Covering a molecule with small reduced density matrices: the valence electrons of SiAs at 2.19 Å

SiAs, with its nuclei 2.19 Å apart along z. We keep 9 electrons in 8 atom-centred combinations of ROHF/def2-TZVP orbitals of the doublet, and freeze the other 38. They are 1 = s(As), 2 = s(Si), 3 = sp(Si→As), 4 = sp(As→Si), 5 = p(Si), 6 = p(As), 7 = p′(Si), 8 = p′(As).

H = Σ h_pq E_pq + ½ Σ (pq|rs)(E_pq E_rs − δ_qr E_ps), where E_pq = a_p†a_q + b_p†b_q, and a and b annihilate up and down electrons. Our bounds are for this finite model, defined by these rounded integrals, with h_pq = h_qp, (pq|rs) = (qp|rs) = (rs|pq) and all others zero. Repulsion integrals under 6 were replaced by their mean field. All energies are in millihartree.
h11 = −2873, h22 = −2466, h33 = −2703, h44 = −2947, h55 = −2375, h66 = −2604, h77 = −2374, h88 = −2611, h12 = 59, h13 = 2, h14 = −275, h23 = −267, h24 = 28, h34 = −424, h56 = −72, h78 = −88
(11|11) = 476, (11|22) = 162, (11|33) = 225, (11|44) = 372, (11|55) = 186, (11|66) = 377, (11|77) = 186, (11|88) = 377, (22|22) = 440, (22|33) = 351, (22|44) = 220, (22|55) = 362, (22|66) = 187, (22|77) = 365, (22|88) = 188, (33|33) = 464, (33|44) = 333, (33|55) = 364, (33|66) = 257, (33|77) = 365, (33|88) = 259, (44|44) = 490, (44|55) = 253, (44|66) = 376, (44|77) = 253, (44|88) = 378, (55|55) = 377, (55|66) = 219, (55|77) = 336, (55|88) = 213, (66|66) = 384, (66|77) = 211, (66|88) = 342, (77|77) = 380, (77|88) = 219, (88|88) = 388
(13|13) = 8, (14|14) = 40, (16|16) = 68, (18|18) = 67, (23|23) = 38, (24|24) = 8, (25|25) = 68, (27|27) = 69, (34|34) = 20, (35|35) = 39, (37|37) = 39, (46|46) = 40, (48|48) = 40, (57|57) = 21, (68|68) = 22
(11|13) = 23, (11|14) = −19, (11|23) = 24, (11|24) = −27, (11|56) = −7, (22|13) = −26, (22|14) = 22, (22|23) = −21, (22|24) = 23, (22|56) = −9, (22|78) = −9, (33|12) = −12, (33|13) = −33, (33|14) = 34, (33|23) = 45, (33|34) = 43, (33|56) = 10, (33|78) = 12, (44|12) = −10, (44|14) = 50, (44|23) = 36, (44|24) = −30, (44|34) = 43, (44|56) = 11, (44|78) = 12, (55|12) = −9, (55|13) = −25, (55|14) = 25, (55|23) = 24, (55|34) = 17, (66|12) = −6, (66|14) = 27, (66|23) = 27, (66|24) = −23, (66|34) = 18, (77|12) = −9, (77|13) = −25, (77|14) = 25, (77|23) = 23, (77|34) = 17, (88|12) = −6, (88|14) = 28, (88|23) = 27, (88|24) = −23, (88|34) = 18
(12|14) = −6, (13|14) = −12, (13|34) = −6, (14|34) = 13, (15|16) = −8, (16|25) = 7, (16|35) = 8, (16|36) = 7, (16|46) = 28, (17|18) = −8, (18|27) = 7, (18|37) = 8, (18|38) = 6, (18|48) = 28, (23|24) = −12, (23|34) = 14, (23|56) = 6, (23|78) = 6, (25|26) = −9, (25|35) = 28, (25|36) = 8, (25|46) = 8, (27|28) = −9, (27|37) = 28, (27|38) = 8, (27|48) = 8, (34|56) = 7, (34|78) = 7, (35|36) = 9, (35|46) = 14, (36|46) = 6, (37|38) = 9, (37|48) = 14, (38|48) = 6, (45|46) = 6, (47|48) = 6

We want to raise a lower bound on the energy E of the lowest doublet by treating small clusters of orbitals exactly. Which clusters should they be, and how much does it matter that they agree where they overlap? The variational 2-RDM (two-electron reduced density matrix) lower bound, or bootstrap, is a semidefinite program. Its unknowns are the one- and two-body moments (expectation values), and it minimizes ⟨H⟩ under conditions that the true state meets. The moments that it finds, the minimizer, need not be those of any state. They can be taken real, and averaged over spin rotations and the changes of orbitals' signs that leave H unchanged. For an open shell, averaging over rotations makes the program smaller but the bound weaker. We start with the sum rules ⟨N⟩ = 9, ⟨E_pq N⟩ = 9⟨E_pq⟩ and ⟨S²⟩ = ¾, and with ⟨O†O⟩ ≥ 0 for every O that removes two electrons (the P condition), adds two (Q) or moves one (G). At each step we try several further conditions, and keep the cheapest that gains at least two thirds as much as the best.

For orbital 1, say, α1 = a1†a1, β1 = b1†b1, α1′ = 1 − α1, n1 = E11, q1 = n1 − 1, S1 is its spin, and s1 projects on single occupation. A configuration lists the number of electrons in each orbital. The upper bound comes from a trial state, here the lowest doublet eigenvector, at −14717.232. Its main configurations, with their weights rounded down, are 22111101 27.8%, 22021101 14.2%, 22110201 9.4%, 22201101 7.8%, 22110210 6.6%, 22111110 5.6%. Numbers are computed in floating point unless they are called proved. Proved bounds are rounded outwards. Unproved energies and gains can be off by 1 in their last digit, as we round them so that they add up. Working uses the printed numbers, an expectation value given without working uses the unrounded moments, and a 0 may be a small number rounded.

Step 1. P, Q and G give −14754.058, which leaves a gap of 36.826. We show a few of the moments, rounded, in units of 10⁻³. We mostly pick ones that differ a lot from the trial state's, or that a test below depends on.
moment | meaning | trial state | minimizer
n7 | electrons in p′(Si) | 277 | 596
q5 | excess electrons in p(Si) | −224 | −349
q6 | excess electrons in p(As) | 233 | 39
q8 | excess electrons in p′(As) | −244 | −1
S7·S8 | spin correlation of p′(Si) and p′(As) | 0 | −289
E32 | an electron from s(Si) to sp(Si→As) | 34 | 81
E78 | an electron from p′(As) to p′(Si) | 398 | 623
Against the trial state, the minimizer changes the terms of H that move no electrons by −0.41. Among the others, it saves most on moving an electron from p′(As) to p′(Si) (−33.84), then an electron from s(Si) to sp(Si→As) (−15.51).

Erdahl's T1 condition is ⟨O†O + OO†⟩ ≥ 0 for any sum O of products of three annihilators. The three-body terms cancel. T2 is like T1, but for products of a creator followed by two annihilators. The negative eigenvalues of the whole T1 matrix, over spin orbitals, add up to −1664 in those units, with most weight on products of the orbitals 278 (5%), 256 (5%), 234 (4%) and 788 (3%). Those of T2 add up to −5277, led by 5†78 (2%), 7†56 (2%), 6†78 (1%) and 7†78 (1%).

To find the numbered tests, we scan thousands of simple inequalities at the minimizer, and pick a few that it breaks, favouring short ones with a large estimated gain.

(1) X = −q5 − q6, or 2 less the electrons in p(Si) and p(As), takes integer values, so X² ≥ X.
⟨X⟩ = ⟨−q5 − q6⟩ = −(−349) − 39 = 310
⟨X²⟩ = ⟨2 − s5 − s6 + 2 q5q6⟩ = 2000 − 574 − 709 + 2(−248) = 221
⟨½X(X − 1)⟩ = ½(221) − ½(310) = −44.5, which is impossible. The trial state gives 17.9.

(2) X = α5 + β5 + α6 + β6 − α2′ − 1 takes integer values, so X(X − 1) ≥ 0.
⟨½X(X − 1)⟩ = ⟨1 + 2 α2′ − α5 − β5 − α6 − β6 − α2′α5 − α2′β5 − α2′α6 − α2′β6 + α5β5 + α5α6 + β5α6 + α5β6 + β5β6 + α6β6⟩ = 1000 + 2(96) − 326 − 326 − 520 − 520 − 48 − 67 − 59 − 35 + 39 + 1 + 220 + 220 + 1 + 165 = −63, which is impossible. The trial state gives 8.1.

We can ask that a few orbitals have a positive reduced density matrix, with only the electron numbers and spins that the other orbitals can complete. Its higher moments are new unknowns, shared with any other condition on those orbitals.
A condition's cost is its number of Lagrange multipliers: one for an equation or inequality, and r(r + 1)/2 for each spin block with r rows, which makes 6304 for P, Q and G. Its least eigenvalue is that of its matrix at the current minimizer, in the moments' units, with a row for each distinct product of operators. Its gain is the rise in the bound when we add it and solve again. A density matrix has a row for each allowed state. Higher moments are chosen to make the least eigenvalue as large as possible, even where kept conditions share them.
We rank the small sets of orbitals by an estimate of their gain, and try the leading ones and a few others. Once we have kept two sets of four orbitals, we rank only sets of three, and try a set of four only if a test points to it or it was a runner-up in the last step.
condition | cost | least eigenvalue | gain
density matrix of {5,6} | 15 | −8.8 | 0.627
density matrix of {1,3,4} | 105 | −0.45 | 1.175
density matrix of {1,5,6} | 105 | −2.3 | 0.754
density matrix of {2,3,4} | 105 | −0.97 | 2.669
density matrix of {2,5,6} | 105 | −2.5 | 2.819
density matrix of {3,4,7} | 105 | −0.46 | 0.737
density matrix of {2,3,4,7} | 944 | −0.41 | 5.407
density matrix of {5,6,7,8} | 944 | −0.98 | 9.605
We keep the density matrix of {5,6,7,8}, and the gap falls to 27.221.

T2′ extends T2 by letting each of its two squares add its own single annihilators, on any of the same orbitals, to O. Braces limit O to some orbitals. Doublet or quartet limits O to that spin. An independent density matrix keeps its higher moments to itself, which matters only if it has two or more orbitals in common with another. Three-positivity is ⟨O†O⟩ ≥ 0 for every O with terms of degree one and three, with the three-body moments as new unknowns.
How much of that density matrix was needed? Each of these follows from it, and is tried in its place.
condition | cost | least eigenvalue | gain | part of its gain
T1 on {5,6,7,8} | 220 | −36 | 4.475 | 47%
quartet T2 on {5,6,7,8} | 300 | −21 | 1.536 | 16%
density matrices of {5,6,7}, {5,6,8}, {5,7,8} and {6,7,8} | 420 | −2.7 | 4.535 | 47%
independent density matrices of {5,6,7}, {5,6,8}, {5,7,8} and {6,7,8} | 420 | – | 4.262 | 44%
T2′ on {5,6,7,8} | 2928 | −45 | 5.546 | 58%
T1 on {5,6,7,8} plus T2′ on {5,6,7,8} | 3148 | – | 7.330 | 76%
three-positivity on {5,6,7,8} | 5732 | −30 | 8.791 | 92%

Step 2. The unit is now 10⁻⁴.
moment | meaning | trial state | minimizer
q4 | excess electrons in sp(As→Si) | 1314 | 848
q8 | excess electrons in p′(As) | −2444 | −414
S7·S8 | spin correlation of p′(Si) and p′(As) | 0 | −2342
E78 | an electron from p′(As) to p′(Si) | 3979 | 5947
E43n4 | an electron from sp(Si→As) to sp(As→Si), times electrons in sp(As→Si) | 5522 | 4975

(3) This tests the amplitude for moving an electron from sp(Si→As) to sp(As→Si) with the T2 operators u = b3†a3a4, v = b4†a3a4 and w = b6†a4a6, writing (u,v) for ⟨u†v + vu†⟩.
(u,u) = ⟨α3β3′α4 + α3′β3α4′⟩ = ⟨β3 − α3β3 + α3α4 − β3α4⟩ = 4228 − 1484 + 30 − 2624 = 150
(v,v) = ⟨α3α4β4′ + α3′α4′β4⟩ = ⟨β4 + α3α4 − α3β4 − α4β4⟩ = 5424 + 30 − 2624 − 2587 = 243
(w,w) = ⟨α4α6β6′ + α4′α6′β6⟩ = ⟨β6 + α4α6 − α4β6 − α6β6⟩ = 5544 + 3011 − 2695 − 2201 = 3659
(u,v) = ⟨b4†b3 − b4†b3α3 − b4†b3α4⟩ = 4536 − 1829 − 2488 = 219
(u,w) = ⟨a3†b6†b3a6⟩ = 358
(v,w) = ⟨a6†b4†b6a3⟩ = 36
For O = 10u − 7v − w, (O,O) = 100(150) + 49(243) + 3659 − 140(219) − 20(358) + 14(36) = −6750, which is impossible. The trial state gives 6828.

(4) X = α3 + α4 − α2′ takes integer values, so X(X − 1) ≥ 0.
⟨½X(X − 1)⟩ = ⟨α2′ − α2′α3 − α2′α4 + α3α4⟩ = 934 − 466 − 566 + 30 = −68, which is impossible. The trial state gives 31.

condition | cost | least eigenvalue | gain if independent | gain
density matrix of {1,3,4} | 105 | −3.8 | – | 1.042
density matrix of {2,3,4} | 105 | −9.0 | – | 2.420
density matrix of {2,5,6} | 105 | −6.1 | 0.372 | 0.378
density matrix of {3,4,6} | 105 | −5.2 | – | 0.917
density matrix of {3,6,8} | 105 | 50 | 0.000 | 0.000
density matrix of {2,3,4,5} | 944 | −3.2 | – | 5.084
density matrix of {3,4,7,8} | 944 | −4.0 | 2.989 | 3.042
We keep the density matrix of {2,3,4,5}, and the gap falls to 22.137.

Step 3. The unit is now 10⁻³.
moment | meaning | trial state | minimizer
n7 | electrons in p′(Si) | 277 | 541
S7·S8 | spin correlation of p′(Si) and p′(As) | 0 | −229
E32 | an electron from s(Si) to sp(Si→As) | 34 | 87
E78 | an electron from p′(As) to p′(Si) | 398 | 586
E78q3 | an electron from p′(As) to p′(Si), times excess electrons in sp(Si→As) | −65 | −142

The negative eigenvalues of T1 add up to −686, led by 256 (5%), 278 (4%), 348 (4%) and 257 (3%). Those of T2 add up to −2031, led by 7†34 (2%), 8†34 (1%), 1†12 (1%) and 3†78 (1%).

(5) This tests the amplitude for moving an electron from p′(As) to p′(Si) with the T2 operators u = a7†a3a4, v = a8†a3a4 and w = b8†a3b4.
(u,u) = ⟨α3α4α7′ + α3′α4′α7⟩ = ⟨α7 + α3α4 − α3α7 − α4α7⟩ = 15
(v,v) = ⟨α3α4α8′ + α3′α4′α8⟩ = ⟨α8 + α3α4 − α3α8 − α4α8⟩ = 30
(w,w) = ⟨α3β4β8′ + α3′β4′β8⟩ = ⟨β8 + α3β4 − α3β8 − β4β8⟩ = 245
(u,v) = ⟨a7†a8 − a7†a8α3 − a7†a8α4⟩ = 24
(u,w) = ⟨a7†b4†b8a4⟩ = 3
(v,w) = ⟨a4†b8†b4a8⟩ = −36
For O = 7u − 6v − w, (O,O) = 49(15) + 36(30) + 245 − 84(24) − 14(3) + 12(−36) = −430, which is impossible. The trial state gives 646.

condition | cost | least eigenvalue | gain if independent | gain
density matrix of {1,2,7} | 105 | −0.50 | – | 0.181
density matrix of {1,3,4} | 105 | −0.32 | 0.665 | 0.692
density matrix of {1,4,8} | 105 | 0.09 | – | 0.000
density matrix of {3,4,7} | 105 | −0.50 | 0.126 | 0.222
density matrix of {3,4,7,8} | 944 | −0.35 | 1.931 | 2.200
We keep the density matrix of {3,4,7,8}, and the gap falls to 19.937.

In one more step we solve with 4 conditions, but the one that we would keep narrows the gap by only 3%. We stop without it.

These three additions cost 2832. Leaving out each addition in turn would lose 8.708, 4.242 and 2.200. For comparison, P, Q and G would leave 17.670 with all of T1 at a cost of 15792, or 2.445 with all of T2′ at a cost of 164856.

For the member of the multiplet with Sz = S, which S₊ annihilates, instead of the average over rotations, P, Q and G alone would cost 18200 and leave an energy gap of 22.787.

For the conditions that we kept, the Lagrange multipliers write H as a constant plus terms with nonnegative expectation values (a sum-of-squares certificate, too long to print). Rounding them and the trial state, checking in exact arithmetic and rounding the result outwards proves −14737.169 ≤ E ≤ −14717.231.
Evaluating the certificate in the trial state shows where the remaining gap is, rounded so as to add up: 1.064 in P, 3.566 in Q, 10.734 in G, 1.939 in the density matrix of {5,6,7,8}, 1.586 in the density matrix of {2,3,4,5} and 1.048 in the density matrix of {3,4,7,8}.